Ground-state bootstrap of a circuit of six Josephson junctions on three islands

Superconducting islands 1, 2 and 3 and the ground, 0, are joined by the junctions 1–0 (area 2), 1–2, 1–3 (flux phase π), 2–0, 2–3 (flux phase π) and 3–0. A junction of the default area, 1, has capacitance C and Josephson energy 10, in units of e²/2C. H = 4nᵀc⁻¹n + V, where c is the capacitance matrix in units of C, nⱼ = −i ∂/∂φⱼ counts Cooper pairs, with no cut-off, and
  V = −20 cos φ₁ − 10 cos φ₂ − 10 cos φ₃ + 10 cos(φ₁ − φ₃) − 10 cos(φ₁ − φ₂) + 10 cos(φ₂ − φ₃).
Bound the ground energy E₀ on both sides.

Bounds, including derived ones, are rounded outwards (lower ones down, upper ones up). Gaps and growth factors come from the printed numbers.

Here c = [4, −1, −1; −1, 3, −1; −1, −1, 3], so the charging energy is (8n₁² + 8n₁n₂ + 8n₁n₃ + 11n₂² + 10n₂n₃ + 11n₃²)/6. The ground state is invariant under (φ₁, φ₂, φ₃) → (−φ₁, −φ₂, −φ₃). For an angle θ, write i[H, θ] = 2κm with [θ, m] = i, and V′ = i[m, V]. The stationarity of m sin tθ is the recursion 2κt⟨m cos tθ m⟩ = ⟨V′ sin tθ⟩ − ½κt³⟨cos tθ⟩. For instance, at t = 1:
  θ = φ₁: κ = 4/3, m = n₁ + 0.5n₂ + 0.5n₃, V′ = 20 sin φ₁ + 5 sin φ₂ + 5 sin φ₃ − 5 sin(φ₁ − φ₃) + 5 sin(φ₁ − φ₂)
    ⟨m cos θ m⟩ = (60 − 4⟨cos φ₁⟩ + 15⟨cos φ₂⟩ − 15⟨cos φ₃⟩ − 60⟨cos 2φ₁⟩ − 15⟨cos(φ₁ + φ₂)⟩ − 15⟨cos(φ₁ + φ₃)⟩ + 15⟨cos(φ₁ − φ₃)⟩ + 15⟨cos(φ₁ − φ₂)⟩ + 15⟨cos(2φ₁ − φ₃)⟩ − 15⟨cos(2φ₁ − φ₂)⟩)/16
  θ = φ₁ − φ₃: κ = 11/6, m = (4n₁ − n₂ − 7n₃)/11, V′ = (80 sin φ₁ − 10 sin φ₂ − 70 sin φ₃ − 110 sin(φ₁ − φ₃) + 50 sin(φ₁ − φ₂) − 60 sin(φ₂ − φ₃))/11
    ⟨m cos θ m⟩ = (−660 + 420⟨cos φ₁⟩ + 480⟨cos φ₃⟩ − 121⟨cos(φ₁ − φ₃)⟩ − 360⟨cos(φ₁ − φ₂)⟩ + 300⟨cos(φ₂ − φ₃)⟩ − 480⟨cos(2φ₁ − φ₃)⟩ + 60⟨cos(φ₁ + φ₂ − φ₃)⟩ − 420⟨cos(φ₁ − 2φ₃)⟩ − 60⟨cos(φ₁ − φ₂ − φ₃)⟩ + 660⟨cos(2φ₁ − 2φ₃)⟩ − 300⟨cos(2φ₁ − φ₂ − φ₃)⟩ + 360⟨cos(φ₁ + φ₂ − 2φ₃)⟩)/484

For a real periodic F, H is the local energy ε = (H exp F)/exp F plus a positive form in the operators ∂ⱼ − ∂ⱼF. Take
  F = 2.2 cos φ₁ + 1.1 cos φ₂ + 0.6 cos φ₃ − 1.1 cos(φ₁ − φ₃) + 1.1 cos(φ₁ − φ₂) − 1.1 cos(φ₂ − φ₃)
  ∂₁F = −2.2 sin φ₁ + 1.1 sin(φ₁ − φ₃) − 1.1 sin(φ₁ − φ₂)
  ∂₂F = −1.1 sin φ₂ + 1.1 sin(φ₁ − φ₂) + 1.1 sin(φ₂ − φ₃)
  ∂₃F = −0.6 sin φ₃ − 1.1 sin(φ₁ − φ₃) − 1.1 sin(φ₂ − φ₃)
  ε = (−9713 − 21250 cos φ₁ − 10724 cos φ₂ − 7292 cos φ₃ + 3872 cos 2φ₁ + 1936 cos(φ₁ + φ₂) + 1056 cos(φ₁ + φ₃) + 9976 cos(φ₁ − φ₃) − 12968 cos(φ₁ − φ₂) + 1331 cos 2φ₂ + 660 cos(φ₂ + φ₃) + 9910 cos(φ₂ − φ₃) + 396 cos 2φ₃ − 1936 cos(2φ₁ − φ₃) + 1936 cos(2φ₁ − φ₂) + 242 cos(φ₁ + φ₂ − φ₃) − 924 cos(φ₁ − 2φ₃) − 132 cos(φ₁ − φ₂ + φ₃) − 110 cos(φ₁ − φ₂ − φ₃) + 1694 cos(φ₁ − 2φ₂) − 1452 cos(2φ₂ − φ₃) − 792 cos(φ₂ − 2φ₃) + 1331 cos(2φ₁ − 2φ₃) − 1210 cos(2φ₁ − φ₂ − φ₃) + 1331 cos(2φ₁ − 2φ₂) + 1452 cos(φ₁ + φ₂ − 2φ₃) − 1452 cos(φ₁ − 2φ₂ + φ₃) + 1452 cos(2φ₂ − 2φ₃))/1200
A sum of squares proves ε ≥ −40.55, so E₀ ≥ −40.55.

At level L, an operator O combines products of up to L of V's exponentials, and of up to L − 1 with one nⱼ. Every state has ⟨O†O⟩ ≥ 0, and the ground state is stationary and has ⟨O†[H, O]⟩ ≥ 0 too. The least and greatest ⟨H⟩ that they allow bound E₀, by exactly checked semidefinite duals. The gap is from the lower bound to the best trial energy, relative to the zero-point energy, E₀ − min V ≈ 10.1.

L | operators | lower, from ⟨O†O⟩ alone | lower | upper | gap | seconds
1 | 16 | −40.49 | −40.41 | none | 0.049 | 0.1
2 | 94 | −39.928 | −39.9188 | −39.03 | 2.2×10⁻⁴ | 37

Trial states give E₀ ≤ −37.18 (a product state) and E₀ ≤ −39.9166 (all |nⱼ| ≤ 9). With constraints left out at level 2:

restriction | lower | distance from the best trial energy grows by
only multiples of one term's angle | −39.9211 | ×2.0
no product of two exponentials | −39.937 | ×9.3
no new operator uses φ₂ | −39.9193 | ×1.2

The constraints bound other means too. The last two columns are uncertified.

mean of | certified at level 2, with ⟨H⟩ ≤ the trial energy | an optimum of ⟨O†O⟩ ≥ 0 at level 1 | product state
cos φ₁ | [0.90257, 0.90276] | 0.90 | 0.93
cos(φ₁ − φ₂) | [0.89447, 0.89466] | 0.89 | 0.85
cos(φ₁ − φ₃) | [−0.82553, −0.82479] | −0.81 | −0.78
cos φ₂ | [0.86272, 0.86295] | 0.86 | 0.91

O = −sin φ₁ − 0.4 sin φ₂ + 0.8 sin φ₃ − 0.8 sin(φ₁ − φ₃) + 0.3 sin(φ₁ − φ₂) − 0.7 sin(φ₂ − φ₃) has zero mean, ⟨O[H, O]⟩ ≤ 6.626 and ⟨O²⟩ ≥ 2.101, so E₁ − E₀ ≤ 3.154 (diagonalization gives 3.030). With a flux phase of 0 on junction 2–3 instead, level 2 and a trial state put E₀ in [−39.9188, −39.9166], which overlaps the bounds above. The harmonic approximation min V + ½Σω, with min V ≈ −50 and ω ≈ 2.58, 8.94, 8.94, gives −39.77, which is provably too high.